Frustrated array of π junctions on the hexagonal close-packed lattice: moment bootstrap

On the infinite hexagonal close-packed lattice, each site has a phase θ and an integer charge n = −i∂/∂θ. A site has 6 in-plane bonds and 6 interlayer bonds. With θ_ij = θ_i − θ_j,
H = ½ Σ n_i² + (1/3) Σ_in-plane cos θ_ij + (2/3) Σ_interlayer cos θ_ij.
Bound the ground-state energy per site, e.

Bounds and proved ranges are rounded outwards (lower ends down, upper ends up). Gaps come from the rounded bounds.

A first lower bound is an uncertainty relation. Let C + iS = −(1/3) Σ_in-plane exp i(θ − θ_j) − (2/3) Σ_interlayer exp i(θ − θ_j) around a site, so that C² + S² ≤ 36. For A = n − i(1/4)S, A†A ≥ 0 reads n² ≥ ¼C − (1/16)S². A site's energy is at least ½n² − ½C ≥ (1/32)C² − (3/8)C − 9/8, so e ≥ −9/4.

Trial states give the upper bounds −0.463 from a mean-field product with |⟨exp iθ⟩| = 0.82; −0.471 from a product of clusters of 4 sites.

The bootstrap works with the moments of a large periodic lattice's ground state, which stays a ground state when averaged over the space group, complex conjugation, the global phase and (θ, n) → (−θ, −n). Let 1 be a neighbour of site 0 across an in-plane bond and 2 be a neighbour across an interlayer bond, with a prime for another such neighbour, and average over the choices. Products are Weyl-ordered. Then
e = ½⟨n²⟩ + ⟨cos(θ₀ − θ₁)⟩ + 2⟨cos(θ₀ − θ₂)⟩.
Minimizing this under constraints that the ground state obeys gives a lower bound. For any operators O, the matrix ⟨O†O′⟩ is positive (positivity), and ⟨[H, O]⟩ = 0 (stationarity). As no O can lower the energy, the matrix G(O, O′) = ½⟨O†[H, O′] + O′†[H, O]⟩ is positive too (stability). For example,
⟨[H, n₀ exp i(θ₀ − θ₁)]⟩ = 1/6 + (5/6)⟨cos(θ₁ − θ₁′)⟩ + 2⟨cos(θ₁ − θ₂)⟩ − ⟨n₀n₁ cos(θ₀ − θ₁)⟩ + ⟨n₀² cos(θ₀ − θ₁)⟩ − (1/6)⟨cos(2θ₀ − 2θ₁)⟩ − (5/6)⟨cos(2θ₀ − θ₁ − θ₁′)⟩ − 2⟨cos(2θ₀ − θ₁ − θ₂)⟩ = 0
⟨[H, n₀ exp i(θ₀ − θ₂)]⟩ = 1/3 + ⟨cos(θ₁ − θ₂)⟩ + (5/3)⟨cos(θ₂ − θ₂′)⟩ − ⟨n₀n₂ cos(θ₀ − θ₂)⟩ + ⟨n₀² cos(θ₀ − θ₂)⟩ − (1/3)⟨cos(2θ₀ − 2θ₂)⟩ − ⟨cos(2θ₀ − θ₁ − θ₂)⟩ − (5/3)⟨cos(2θ₀ − θ₂ − θ₂′)⟩ = 0
G(n, n) = −⟨cos(θ₀ − θ₁)⟩ − 2⟨cos(θ₀ − θ₂)⟩
G(exp(iθ), exp(iθ)) = 1/2
G(n exp(iθ), n exp(iθ)) = 1/8 + (3/2)⟨n²⟩ − ⟨cos(θ₀ − θ₁)⟩ − 2⟨cos(θ₀ − θ₂)⟩
G(exp(iθ), n exp(iθ)) = 1/4 + ⟨n²⟩

The first rung is positivity for the operators 1, n₀, and n_j and exp ±iθ_0j for the 12 neighbours j of site 0. Later rungs add stationarity and stability, which grow with the moments in use, and these groups of operators (not counting any that the first rung has):
phases (13 operators): exp iθ within one step
doubles (24 operators): exp 2iθ_ij on bonds at site 0
kicks (74 operators): exp iθ_i times 1, n_i, n_j or exp iθ_ij on the same bonds
currents (48 operators): n_i exp ±iθ_ij there
Each dual certificate is checked in interval arithmetic. Its residual is controlled by a priori bounds from ⟨n²⟩ ≤ 6.1, which holds because e is at most the energy of n = 0.

Each row keeps the earlier constraints. Where there was a choice, the first column shows the gap that each candidate would leave, and the best was taken. Gaps to −0.471 are relative to the best trial state's gain over the state n = 0, which is 0.471.
gap if added | added | moments | largest matrix | e ≥ | gap | seconds (other candidates excluded)
– | first rung | 29 | 38 | −0.701 | 49% | 0.03
phases 49%, doubles 49%, kicks 30%, currents 30%, stationarity 49%, stability 49% | kicks | 112 | 74 | −0.614 | 30% | 0.09
phases 30%, doubles 30%, currents 30%, stationarity 30%, stability 30% | stationarity | 112 | 74 | −0.611 | 30% | 0.1
phases 30%, doubles 30%, currents 30%, stability 29% | stability | 841 | 74 | −0.607 | 29% | 2
phases 29%, doubles 29%, currents 26% | currents | 841 | 86 | −0.593 | 26% | 4
phases 26%, doubles 25% | doubles | 1179 | 110 | −0.591 | 25% | 11
– | phases | 1179 | 110 | −0.591 | 25% | 9
The last rung has 106 stationarity equations. Its gap is 29% without stability, 29% without currents, 28% without stationarity, 27% without kicks, 26% without doubles and still 25% without phases.

Some optimal moments of the first and last rungs follow. They are uncertified, and quantities at an optimum use their unrounded values. Extremizing a moment on the last rung, with the energy held below the best trial state's, proves a range for it. A dash marks a first-rung moment that isn't in e, or a range that wasn't calculated.
moment | first rung | last rung | proved range
⟨n²⟩ | 0.33 | 0.49 | 0.29 to 0.76
⟨cos(θ₀ − θ₁)⟩ | −0.13 | 0.001 | −0.27 to 0.55
⟨cos(θ₀ − θ₂)⟩ | −0.37 | −0.42 | −0.65 to −0.20
⟨n₀n₁⟩ | – | 0.0001 | –
⟨cos(2θ₀ − 2θ₁)⟩ | – | 0.114 | –
At the last optimum, G(exp(iθ), n exp(iθ))² ≤ G(exp(iθ), exp(iθ)) G(n exp(iθ), n exp(iθ)) reads 0.740² ≤ 0.500 × 1.70. In all, −0.591 ≤ e ≤ −0.471. Fitted to the last rung's moments, the operator A ≈ n₀ + 0.084i Σ_in-plane sin θ_0j + 0.4i Σ_interlayer sin θ_0j − 0.0095i Σ_in-plane sin 2θ_0j + 0.0096i Σ_interlayer sin 2θ_0j has ⟨A†A⟩ = 0.00022 before rounding, against 0.49 for its first term alone, so its square is a nearly tight constraint.

With kicks, stationarity, stability, currents and doubles added, at other Josephson couplings:
factor | e ≥ | trial state's e | ⟨n²⟩
1/4 | −0.061 | −0.011 | 0.03 to 0.32
1/2 | −0.208 | −0.119 | 0.08 to 0.56
2 | −1.48 | −1.31 | 0.60 to 1.05
4 | −3.43 | −3.18 | 1.00 to 1.48